Seven quantum particles joined as a network of 11 bonds: bounds from springs

Seven distinguishable particles of mass 1 move in the one-dimensional continuum at zero total momentum. They are bonded along 12, 15, 23, 24, 25, 26, 34, 45, 46, 56, 57, and H = Σpᵢ²/2mᵢ + Σ_bonds v(r), with ħ = 1. Bound the ground-state energy E for v = √r and v = r⁴.

Bounds are rounded outwards (lower ones down, upper ones up), and the constants in their formulas in the safe direction. Percentages come from the printed numbers.

If the kinetic energy is at least Σap², with each p conjugate to its bond, then E is at least the sum of the lowest levels e(a) of ap² + v. The naive split divides each particle's 1/2m equally among its bonds. Any springs kr²/2 on the bonds give a split that wastes nothing: if their ground state has ⟨r²⟩ = (1/2)D on a bond, then a = kD²/2 and p = Σₗ⟨rₗ·r⟩pₗ/⟨r²⟩ (optimized Hall–Post). In the tables D, a and e are rounded down in turn, and sums count each bond of a row. For k = 1 the normal modes' z = ω² solve (z² − 8z + 11)(z⁴ − 14z³ + 66z² − 118z + 63) = 0, and are 0.924, 1.76, 2.43, 4.78, 5.86, 6.24, so Σω = ΣD ≈ 10.95.
bonds | naive a | D | a
12 | 1/4 + 1/10 = 7/20 | 1.04706 | 0.54816
15 | 1/4 + 1/10 = 7/20 | 1.04623 | 0.54729
23 | 1/10 + 1/4 = 7/20 | 1.04623 | 0.54729
24 | 1/10 + 1/8 = 9/40 | 0.86759 | 0.37635
25 | 1/10 + 1/10 = 1/5 | 0.84735 | 0.35900
26 | 1/10 + 1/6 = 4/15 | 0.93518 | 0.43728
34 | 1/4 + 1/8 = 3/8 | 1.06430 | 0.56636
45 | 1/8 + 1/10 = 9/40 | 0.90402 | 0.40862
46 | 1/8 + 1/6 = 7/24 | 0.96397 | 0.46461
56 | 1/10 + 1/6 = 4/15 | 0.94475 | 0.44627
57 | 1/10 + 1/2 = 3/5 | 1.28732 | 0.82859

For v = √r, scaling gives e(a) ≥ 1.05961 a^(1/5). The best springs obey k ∝ 1/D^(3/4), solved by iteration (0.08 s) and rounded.
bond | naive e | e at k = 1 | tuned k | D | a | e
12 | 0.858 | 0.93956 | 0.83 | 1.13631 | 0.53584 | 0.93530
15 | 0.858 | 0.93926 | 0.82 | 1.14099 | 0.53376 | 0.93457
23 | 0.858 | 0.93926 | 0.82 | 1.14141 | 0.53415 | 0.93471
24 | 0.786 | 0.87149 | 0.98 | 0.90127 | 0.39802 | 0.88130
25 | 0.767 | 0.86330 | 1 | 0.88040 | 0.38755 | 0.87662
26 | 0.813 | 0.89804 | 0.93 | 0.97339 | 0.44058 | 0.89939
34 | 0.870 | 0.94572 | 0.81 | 1.16337 | 0.54813 | 0.93955
45 | 0.786 | 0.88595 | 0.95 | 0.94094 | 0.42054 | 0.89106
46 | 0.828 | 0.90899 | 0.9 | 1.00802 | 0.45724 | 0.90609
56 | 0.813 | 0.90170 | 0.92 | 0.98743 | 0.44850 | 0.90260
57 | 0.956 | 1.02050 | 0.64 | 1.58589 | 0.80481 | 1.01457
Summing over bonds gives E ≥ 9.193 (naive), 10.11377 (k = 1) and 10.11576 (tuned k). Parabolas α + 0.885 kr²/2 that touch v lie above it, so envelope theory gives Σα + (1/2)Σω ≤ 7.159 + 5.076 × √0.885, and E ≤ 11.935. A Gaussian with variances sD has ⟨H⟩ ≤ 1.2689/s + 9.1923 s^(1/4), so E ≤ 10.204 at s = 0.622. Write it as exp(−ρ²/4s). Any function of this hyperradius ρ sees at most −0.84594∇² + 6.0644 √ρ in 6 dimensions, the operator that reproduces those terms, so E ≤ 10.178.
Thus 10.11576 ≤ E ≤ 10.178. Relative to the best upper bound, the three splits fall short by 9.7%, 0.63% and 0.61%, and the envelope misses by 17%. Tuning the springs closes 3% of the gap left at k = 1.

For v = r⁴, scaling gives e(a) ≥ 1.06036 a^(2/3). The best springs obey k ∝ D, solved by iteration (0.07 s) and rounded.
bond | naive e | e at k = 1 | tuned k | D | a | e
12 | 0.5266 | 0.71021 | 0.87 | 1.13540 | 0.56077 | 0.72106
15 | 0.5266 | 0.70946 | 0.87 | 1.13186 | 0.55728 | 0.71807
23 | 0.5266 | 0.70946 | 0.87 | 1.13247 | 0.55788 | 0.71858
24 | 0.3922 | 0.55273 | 0.75 | 0.97423 | 0.35592 | 0.53254
25 | 0.3626 | 0.53561 | 0.73 | 0.95260 | 0.33121 | 0.50760
26 | 0.4393 | 0.61088 | 0.8 | 1.04447 | 0.43636 | 0.61002
34 | 0.5514 | 0.72585 | 0.88 | 1.14939 | 0.58128 | 0.73854
45 | 0.3922 | 0.58389 | 0.78 | 1.01267 | 0.39994 | 0.57559
46 | 0.4663 | 0.63608 | 0.82 | 1.07217 | 0.47131 | 0.64218
56 | 0.4393 | 0.61922 | 0.81 | 1.05119 | 0.44752 | 0.62038
57 | 0.7543 | 0.93543 | 1 | 1.29867 | 0.84327 | 0.94645
Summing over bonds gives E ≥ 5.3774 (naive), 7.32882 (k = 1) and 7.33101 (tuned k). Parabolas α + 1.89 kr²/2 that touch v lie below it, so envelope theory gives Σα + (1/2)Σω ≥ −1.7230 + 5.0250 × √1.89, and E ≥ 5.1852. A Gaussian with variances sD has ⟨H⟩ ≤ 1.2563/s + 39.265 s², so E ≤ 7.4789 at s = 0.252. Functions of its hyperradius see at most −0.83754∇² + 0.81803 ρ⁴ in 6 dimensions, so E ≤ 7.4192.
Thus 7.33101 ≤ E ≤ 7.4192. Relative to the best upper bound, the three splits fall short by 28%, 1.2% and 1.2%, and the envelope misses by 30%. Tuning the springs closes 2% of the gap left at k = 1.